Closed-walk bounds for the Γ-matrix Kitaev model on the bond-decorated triangular lattice

Eight-level systems, each with seven anticommuting Hermitian matrices Γ that square to 1, sit on the infinite triangular lattice with an extra site on every bond. Its 2D cell has four sites (A, B1 to B3), and B1(1,−1) is B1 shifted by (1,−1) cells. Each cell's six bonds are equivalent, with K = 1: A–B1, A–B1(1,−1), A–B2, A–B2(0,1), A–B3, A–B3(−1,0).
A site uses a different Γ for each of its bonds in H = Σ K ΓᵢΓⱼ. Bound the ground-state energy per site, e, without assuming a flux sector.

Bounds are rounded outwards (lower ones down, upper ones up), and any percentage after “over” down. Gaps come from the printed bounds.

Kitaev's mapping turns H into free Majorana fermions with conserved bond signs uᵢⱼ = −uⱼᵢ = ±1. For the best signs, e = −⟨|ε|⟩/2, averaged over the eigenvalues ε of Mᵢⱼ = iKuᵢⱼ. Row sums show |ε| ≤ 6. The moments μₙ = ⟨εⁿ⟩ count closed walks, and odd loops cancel against their reverses. Let w₁, w₂, w₃ be the mean product of iu around these loops, from −1 (π flux) to 1:
w₁: A–B3–A(1,0)–B1(1,0)–A(0,1)–B2(0,1), two hexagons a cell
w₂: A–B3–A(1,0)–B2(1,1)–A(1,1)–B3(0,1)–A(0,1)–B2(0,1), three octagons a cell
w₃: A–B3–A(1,0)–B3(1,0)–A(2,0)–B1(2,0)–A(1,1)–B3(0,1)–A(0,1)–B2(0,1), six decagons a cell
With ΣK² = 6 at A and 2 at B1,
  μ₂ = 3
  μ₄ = 21
  μ₆ = 162 + 6w₁
  μ₈ = 1329 + 144w₁ + 12w₂
  μ₁₀ = 11358 + 2310w₁ + 360w₂ + 30w₃

Per cell, M maps the amplitudes of three B sites onto only one A site, so 1/2 of the modes are zero in every sector. Leaving those out makes μ₀ = 1/2. Cauchy–Schwarz gives e ≥ −√(μ₀μ₂)/2 ≥ −0.6124. An even polynomial that touches t = |ε| from above at 2 and 3 uses more:
  1116 + 583t² − 32t⁴ + t⁶ − 1500t = (t − 2)²(t − 3)²(31 + 10t + t²) ≥ 0.
Averaging gives 1500⟨|ε|⟩ ≤ 1797 + 6w₁, which is at most 1803, at w₁ = 1. So e ≥ −601/1000 = −0.601.

For a trial sector, take u = 1 along each bond as listed, but −1 on A–B1 and A–B2(0,1), repeated in every cell. Then w₁ = 1, w₂ = 1 and w₃ = 1, and this sector has μ₄ = 21 and μ₆ = 168. Hölder's inequality gives e ≤ −√(μ₂³/μ₄)/2 ≤ −0.5669, and polynomials under |ε| of degree 8, 12, 16 and 60 give −0.5979, −0.6002, −0.6004 and −0.6005. An uncertified band sum is −0.6005.

Any even polynomial above |ε| on [0, 6] bounds e from below once every loop is given its worst flux. A linear program picks one of each degree, and Sturm's theorem checks it. The last two columns describe the uncertified optimum, and like the gap they use the loop relations.
degree | loop types | e ≥ | with loop relations | relative gap to −0.6005 | touches at t | w₁, w₂, w₃
2 | 0 | −0.6124 | −0.6124 | 2.0% | 2.4 | –
4 | 0 | −0.6081 | −0.6081 | 1.3% | 2.4, 6.0 | –
6 | 1 | −0.6010 | −0.6010 | 0.083% | 2.1, 3.1 | 1
8 | 2 | −0.6010 | −0.6009 | 0.067% | 2.1, 3.1, 6.0 | 1, 1
10 | 3 | −0.6010 | −0.6006 | 0.017% | 2.0, 2.6, 3.3 | 1, 1, 1
12 | 9 | −0.6009 | −0.6006 | 0.017% | 2.0, 2.6, 3.3, 6.0 | 1, 1, 1
14 | 17 | −0.6009 | −0.6006 | 0.017% | 1.9, 2.3, 2.9, 3.0, 3.4 | 1, 1, 1
16 | 47 | −0.6009 | −0.6006 | 0.017% | 1.9, 2.3, 2.4, 2.9, 3.0, 3.4 | 1, 1, 1
18 | 123 | −0.6009 | −0.6006 | 0.017% | 1.8, 1.9, 2.1, 2.2, 2.7, 3.1, 3.4 | 1, 1, 1
Two loops of type 1 merge into one of type 2, whose sign is their product. That relation requires 2w₁ − w₂ ≤ 1. Without the relations, the optimum at degree 8 has w₁ = 1 and w₂ = −0.25, which makes the left side 2.25.

The best lower bound is the table's entry for degree 10 with loop relations, from a separate polynomial that isn't printed. So −0.6006 ≤ e ≤ −0.6005. At degree 18 with the loop relations, w₁ ≤ 0.87 would force e ≥ −0.6003, so over 93% of those hexagons have zero flux; and w₂ ≤ 0.75 would force e ≥ −0.6004, so over 87% of those octagons have zero flux; and w₃ ≤ 0.68 would force e ≥ −0.6004, so over 84% of those decagons have zero flux.